Do the singlet and triplet cross? 6 electrons in 5 orbitals of the cation B=[OH+] with its B–O bond stretched to 2.20 Å, and a second shape

The cation BH₂O⁺ (SMILES B=[OH+]), with its B–O bond stretched from 1.19 to 2.20 Å. It lies along z. Bond lengths in Å: O–H4 0.97. We keep 6 electrons in 5 localized RHF/cc-pVDZ orbitals, and freeze the other 8. Filled in the mean field: 1 = σ(B–O–H4), 2 = px(O), 3 = py(O). Empty: 4 = py(B), 5 = σ*(B–O).
H = Σ h_pq E_pq + ½ Σ (pq|rs) (E_pq E_rs − δ_qr E_ps), where E_pq = a†_p↑ a_q↑ + a†_p↓ a_q↓. It is defined by these rounded integrals, in millihartree, with h_pq = h_qp and (pq|rs) = (qp|rs) = (rs|pq). Any others are small, and are set to zero.
h11 = −3419, h22 = −3704, h33 = −3704, h44 = −1783, h55 = −2747, h15 = 758, h34 = 353
(11|11) = 525, (11|22) = 529, (11|33) = 529, (11|44) = 288, (11|55) = 464, (22|22) = 726, (22|33) = 656, (22|44) = 242, (22|55) = 460, (33|33) = 726, (33|44) = 248, (33|55) = 460, (44|44) = 471, (44|55) = 395, (55|55) = 547
(12|12) = 24, (13|13) = 24, (14|14) = 14, (15|15) = 148, (23|23) = 35, (24|24) = 2, (25|25) = 20, (34|34) = 26, (35|35) = 20, (45|45) = 33
(11|15) = −102, (11|34) = −48, (22|15) = −171, (22|34) = −83, (33|15) = −171, (33|34) = −96, (44|15) = 86, (44|34) = 35, (55|15) = −6, (55|34) = −16
(12|25) = −14, (13|35) = −14, (13|45) = 10, (14|35) = 6, (14|45) = 20, (15|34) = 51, (23|24) = −7, (35|45) = 2

H′ is for the same electrons at another shape. The cation BH₂O⁺ (SMILES B=[OH+]), with its B–O bond stretched from 1.19 to 2.65 Å. It lies along z. Bond lengths in Å: O–H4 0.97. The orbitals are named as before.
H′ has the same form, plus the constant −464 for the change in the energy of the nuclei and frozen electrons:
h11 = −3025, h22 = −3670, h33 = −3670, h44 = −1580, h55 = −2790, h15 = 889, h34 = 167
(11|11) = 442, (11|22) = 471, (11|33) = 471, (11|44) = 279, (11|55) = 444, (22|22) = 761, (22|33) = 686, (22|44) = 192, (22|55) = 474, (33|33) = 761, (33|44) = 194, (33|55) = 474, (44|44) = 479, (44|55) = 351, (55|55) = 521
(12|12) = 20, (13|13) = 20, (14|14) = 17, (15|15) = 178, (23|23) = 37, (25|25) = 22, (34|34) = 6, (35|35) = 22, (45|45) = 27
(11|15) = −81, (11|34) = −17, (22|15) = −211, (22|34) = −43, (33|15) = −211, (33|34) = −49, (44|15) = 111, (44|34) = 18, (55|15) = −40, (55|34) = −13
(12|25) = −18, (13|35) = −18, (13|45) = 5, (14|35) = 2, (14|45) = 21, (15|34) = 26, (23|24) = −3

Do the lowest singlet and triplet levels change places between the two shapes? Prove the answer. Only the symmetries named below are compared. The answer is for these Hamiltonians, not the real molecule. The exact low levels and their states were computed first, by diagonalization. No proof relies on them, but they were used to pose the problem, and help to choose the symmetry, where to start, which bounds to try or keep and when to stop. A ket such as |22u0d⟩ is the normalized, spin-adapted configuration with those occupations n1, n2, …, where u and d are single electrons that raise and lower the running spin by ½ (Condon–Shortley phases, creators in orbital order). Numbers are shown rounded, so 0.00 need not be exactly zero, and bounds are rounded outwards. Any number whose inputs aren't all shown comes from unrounded values, and a list of the lowest or largest may stop within a tie.

Setting up
¹E₁ ≤ ¹E₂ ≤ … are the levels of H on the 50 singlet configurations of 6 electrons.
Measure energies from ⟨22200|H|22200⟩ = 2h11 + 2h22 + 2h33 + (11|11) + (22|22) + (33|33) + 4(11|22) + 4(11|33) + 4(22|33) − 2(12|12) − 2(13|13) − 2(23|23) = −2·3419 − 2·3704 − 2·3704 + 525 + 726 + 726 + 4·529 + 4·529 + 4·656 − 2·24 − 2·24 − 2·35 = −12987. The mean field of |22200⟩, F_pq = h_pq + Σ_r n_r [(pq|rr) − ½(pr|rq)], has F11 = −826, F22 = −667, F33 = −667, F44 = −269 and F55 = −167, with the rest at most 2 in size.
The lowest diagonal energies:
  |22200⟩ at 0
  ⟨22u0d|H|22u0d⟩ = F55 − F33 − (33|55) + 2(35|35) = −167 + 667 − 460 + 2·20 = 80 (py(O) → σ*)
  |2u20d⟩ at 80
Every term of H conserves the parity of n2 and of n3 + n4. ³E₁ ≤ ³E₂ ≤ … are the levels of H on the 12 triplet configurations of 6 electrons with n2 odd and n3 + n4 even.
The lowest diagonal energies:
  ⟨2u20u|H|2u20u⟩ = F55 − F22 − (22|55) = −167 + 667 − 460 = 40 (px(O) → σ*)
  |uu202⟩ at 531, |2uudu⟩ at 542
Every term of H′ conserves the parity of n2 and of n3 + n4. ¹E′₁ ≤ ¹E′₂ ≤ … are the levels of H′ on the 12 singlet configurations of 6 electrons with n2 even and n3 + n4 odd. In the working for a level of H′, every H and integral refers to H′. The mean field of |22u0d⟩ in H′ has F11 = −845, F22 = −856.5, F33 = −569.5, F44 = −126.5, F55 = −430.5, F15 = 182 and F34 = 12.5.
The lowest diagonal energies:
  |22u0d⟩ at 109, |u22d0⟩ at 336, |u2d02⟩ at 426
³E′₁ ≤ ³E′₂ ≤ … are the levels of H′ on the 12 triplet configurations of 6 electrons with n2 odd and n3 + n4 even.
The lowest diagonal energies:
  ⟨2u20u|H′|2u20u⟩ = 109 + F33 − F22 + ½(33|33) − (22|33) + ½(23|23) − ½(25|25) − 1.5(35|35) = 109 − 569.5 + 856.5 + ½·761 − 686 + ½·37 − ½·22 − 1.5·22 = 65 (px(O) → py(O))
  |uu202⟩ at 386, |2uudu⟩ at 591

Second-order estimates
A configuration with coupling r that lies Δ higher should lower a state by the gain √(Δ²/4 + r²) − Δ/2 ≈ r²/Δ. Summed gains steer the work but prove nothing:
  ¹E₁ from |22200⟩: 0 − 26 for |02202⟩ (r = 148, Δ = 830) − 7.8 for |u2udd⟩ (r = 78, Δ = 776) − 7.3 for the rest = −41
  ³E₁ from |2u20u⟩: 40 − 43 for |uu202⟩ (r = 151, Δ = 491) − 11 for |2uudu⟩ (r = 75, Δ = 502) − 10 for the rest = −24
  ¹E′₁ from |22u0d⟩: 109 − 88.2 for |u2d02⟩ (r = −189, Δ = 317) − 2.1 for |220ud⟩ (r = 37, Δ = 640) − 1.2 for the rest = 17.5
  ³E′₁ from |2u20u⟩: 65 − 61.2 for |uu202⟩ (r = 153, Δ = 321) − 2.2 for |2uudu⟩ (r = 34, Δ = 526) − 3.1 for the rest = −1.5

So try to prove ³E₁ − ¹E₁ > 0, which takes a lower bound on ³E₁ and an upper bound on ¹E₁.

A trial state for ¹E₁
Let ψ be the normalized lowest state in a trial space of selected configurations, with the mean μ (an upper bound), the residual r = (H − μ)ψ and the variance σ² = |r|². Select |22200⟩. Then μ = 0.0 and σ² = 32900. Each addition cancels its share of σ², but brings new residuals.
Candidates to add:
  |u2udd⟩ (σ py(O) → py(B) σ*): r = 78, Δ = 776, gain 7.8, share 18%
  |u2dud⟩: r = −57, Δ = 682, gain 4.7, share 10%
  |02202⟩ (σ² → σ*²): r = 148, Δ = 830, gain 26, share 67%
This step's goal is to bring the upper bound on ¹E₁ below −34.8. Steps of up to four configurations, from a longer list, were tried, but the best of each size falls short of that, so settle for a smaller one. Add |u2udd⟩ and |02202⟩, the best two of these for μ. Then μ = −30.396 and σ² = 6330.
Candidates to add:
  |22ud0⟩: r = −0.077·273 + 0.984·2.8 = −18, Δ = 232, gain 1.4, share 5%
  |u220d⟩ (σ → σ*): r = −0.16·136 − 0.077·39 = −25, Δ = 521, gain 1.2, share 10%
  |u2dud⟩: r = −0.984·57 + 0.0774·121 + 0.161·31 = −41.7, Δ = 712, gain 2.4, share 27%
  |02ud2⟩ (σ² py(O) → py(B) σ*²): r = −0.0774·432 − 0.161·91 = −48.1, Δ = 1391, gain 1.7, share 36.5%
This step's goal is to bring the upper bound on ¹E₁ below −34.6. Steps of one configuration were tried first, but the best falls short of that. Add |22ud0⟩ and |u2dud⟩, the best two of these for μ. Then μ = −39.99 and σ² = 8110. Choosing by gain gives μ = −35.6, σ² = 2760.

A lower bound on ³E₁
Gershgorin's theorem, with positive weights w, comes from a square (w_g c_f ± w_f c_g)² in the amplitudes of each two coupled configurations. Outside a chosen model space, it puts H above the diagonal matrix G_f = H_ff − R_f/w_f, with R_f = Σ |H_fg| w_g over the others outside. If the model space has m configurations, then by min-max level m + 1 is at least the lowest row G_f.
Take an empty model space. Equal weights give:
  |2u20u⟩: 40 − (151 to |uu202⟩ + 75 to |2uudu⟩ + 52 to |2uduu⟩ + 163 to 7 others) = −401
  |uu202⟩: 531 − (151 to |2u20u⟩ + 106 to |uuud2⟩ + 84 to |uudu2⟩ + 186 to 7 others) = 4
  |2uudu⟩: 541.67 − (352.6 to |uuud2⟩ + 243.32 to |2u02u⟩ + 137.4 to |uduu2⟩ + 312.42 to 7 others) = −504.1
The other nine rows are at least −260. So ³E₁ ≥ −505. No weights can lift every row above a configuration's second-order energy, the lowest root of t = H_ff − Σ H_fg²/(H_gg − t), since each neighbour g needs w_g ≥ |H_fg| w_f/(H_gg − t). The lowest root, for |2u20u⟩, is t = 40 − 151²/(531 − t) − 75²/(542 − t) − 52²/(575 − t) − … = −21. To reach a target t, start at w = 1 and keep raising each weight to the first whole number above R_f/(H_ff − t).
Try the target t = −39. Four rows fall short, the worst needing 441/79 = 5.6 for |2u20u⟩, 1046/581 = 1.8 for |2uudu⟩ and 834/614 = 1.4 for |2uduu⟩. The weights run away, as none can beat −90 (computed), the lowest level outside the model space if every coupling is made negative.

Now ³E₁ − ¹E₁ ≥ −505 + 39.9 = −465.1. To second order ³E₁ ≈ −24 and ¹E₁ ≈ −47, which are 481 and 7 from their bounds.

A lower bound on ³E₂
Bounds on ³E₂, ³E₃, ³E₄ and ³E₅ were sought with four model spaces from a greedy search, and the one below was picked for a wide gap, favouring fewer states to follow.
Take |2u20u⟩ as the model space. Equal weights give:
  |uu202⟩: 531 − (106 to |uuud2⟩ + 84 to |uudu2⟩ + 54 to |2uudu⟩ + 132 to 6 others) = 155
  |2uudu⟩: 541.7 − (352.6 to |uuud2⟩ + 243.3 to |2u02u⟩ + 137.4 to |uduu2⟩ + 237 to 6 others) = −429
  |2uduu⟩: 575 − (353 to |uudu2⟩ + 204 to |uduu2⟩ + 132 to |2u02u⟩ + 93 to 4 others) = −207
The other eight rows are at least −110. So ³E₂ ≥ −429. The lowest root, for |2uudu⟩, is t = 542 − 353²/(1190 − t) − 243²/(1745 − t) − 137²/(1219.5 − t) − … = 313. The true limit for weights is 98 (computed).
Take the target t = 90, which bisection finds to be the highest multiple of 10 that weights of up to 40 reach. Three rows fall short, needing 971/452 = 2.1 for |2uudu⟩, 678/478 = 1.4 for |2uuud⟩ and 782/485 = 1.6 for |2uduu⟩. The weights settle at 34 for |2uudu⟩; 27 for |2uduu⟩; 25 for |2uuud⟩; 18 for |uuud2⟩ and |uudu2⟩; 17 for |uduu2⟩; 16 for |uu202⟩; 12 for |2u02u⟩; 8 for |uu022⟩; 3 for |uu220⟩; 2 for |0u22u⟩. For example:
  |2uudu⟩: 541.7 − (353·18 to |uuud2⟩ + 243·12 to |2u02u⟩ + 6012 to 7 others)/34 = 92
  |2uduu⟩: 575 − (353·18 to |uudu2⟩ + 204·17 to |uduu2⟩ + 3129 to 5 others)/27 = 95
So ³E₂ ≥ 90.

A trial state for ³E₁
Select |2u20u⟩. Then μ = 40.0 and σ² = 37100. If the first level is E and the second is at least β > μ, then ⟨(H − E)(H − β)⟩ ≥ 0 gives Temple's bound E ≥ μ − σ²/(β − μ), whose last term is the loss. With β = 90, ³E₁ ≥ 40.0 − 37120/50 = −703. With g = β − μ, Temple's bound should rise by σ²/g − (σ² − r²)/(g + gain) − gain, so the gain itself helps while the variance that is left is above g(g + gain), and hurts after that.
Candidates to add:
  |2uudu⟩ (py(O) → py(B)): r = 75, Δ = 502, gain 11, rise 215
  |2uduu⟩: r = −52.3, Δ = 535, gain 5.1, rise 113
  |uu202⟩ (σ → σ*): r = 151, Δ = 491, gain 43, rise 545
  |uuud2⟩: r = 52, Δ = 1150, gain 2.3, rise 82
This step's goal is to lift the lower bound on ³E₁ above −22.4. Steps of fewer configurations were tried first, but the best of each size falls short of that. Add |2uudu⟩, |2uduu⟩ and |uu202⟩, the best three of these for the lower bound. Then μ = −11.4 and σ² = 843. So ³E₁ ≥ −11.4 − 843/101 = −19.8.

Hence ³E₁ − ¹E₁ ≥ −19.8 + 39.9 = 20.1, which is above 0. At the first shape the singlet is lower.

So try to prove ³E′₁ − ¹E′₁ < 0, which takes an upper bound on ³E′₁ and a lower bound on ¹E′₁.

A trial state for ³E′₁
Select |2u20u⟩. Then μ = 65.0 and σ² = 27200.
Candidates to add:
  |2uudu⟩: r = 34, Δ = 526, gain 2.2, share 4%
  |uu202⟩ (σ → σ*): r = 153, Δ = 321, gain 61, share 86%
Add |uu202⟩, the best one of these for μ. Then μ = 3.8 and σ² = 1130. Instead, |2uudu⟩ gives μ = 62.8, σ² = 24400.

A lower bound on ¹E′₁
Take an empty model space. Equal weights give:
  |22u0d⟩: 109 − (189 to |u2d02⟩ + 37 to |220ud⟩ + 22 to |u20d2⟩ + 42 to 4 others) = −181
  |u22d0⟩: 336 − (213 to |022ud⟩ + 36 to |u2d20⟩ + 22 to |u20d2⟩ + 81 to 5 others) = −16
The other 10 rows are at least 119. So ¹E′₁ ≥ −181. The lowest root, for |22u0d⟩, is t = 109 − 189²/(426 − t) − 37²/(749 − t) − 21²/(1007 − t) − … = 18.
Try the target t = 4. Two rows fall short, needing 290/105 = 2.8 for |22u0d⟩ and 352/332 = 1.1 for |u22d0⟩. The weights settle at 25 for |22u0d⟩; 12 for |u2d02⟩; 4 for |220ud⟩; 3 for |u22d0⟩ and |u20d2⟩; 2 for |022ud⟩, |202ud⟩, |u2d20⟩, |u02d2⟩ and |02u2d⟩; 1 elsewhere. For example:
  |22u0d⟩: 109 − (189·12 to |u2d02⟩ + 37·4 to |220ud⟩ + 151 to 5 others)/25 = 6
  |u2d02⟩: 426 − (189·25 to |22u0d⟩ + 41·3 to |u20d2⟩ + 182 to 5 others)/12 = 7
So ¹E′₁ ≥ 4.

Hence ³E′₁ − ¹E′₁ ≤ 3.8 − 4 = −0.2, which is below 0. At the second shape the triplet is lower. So they change places.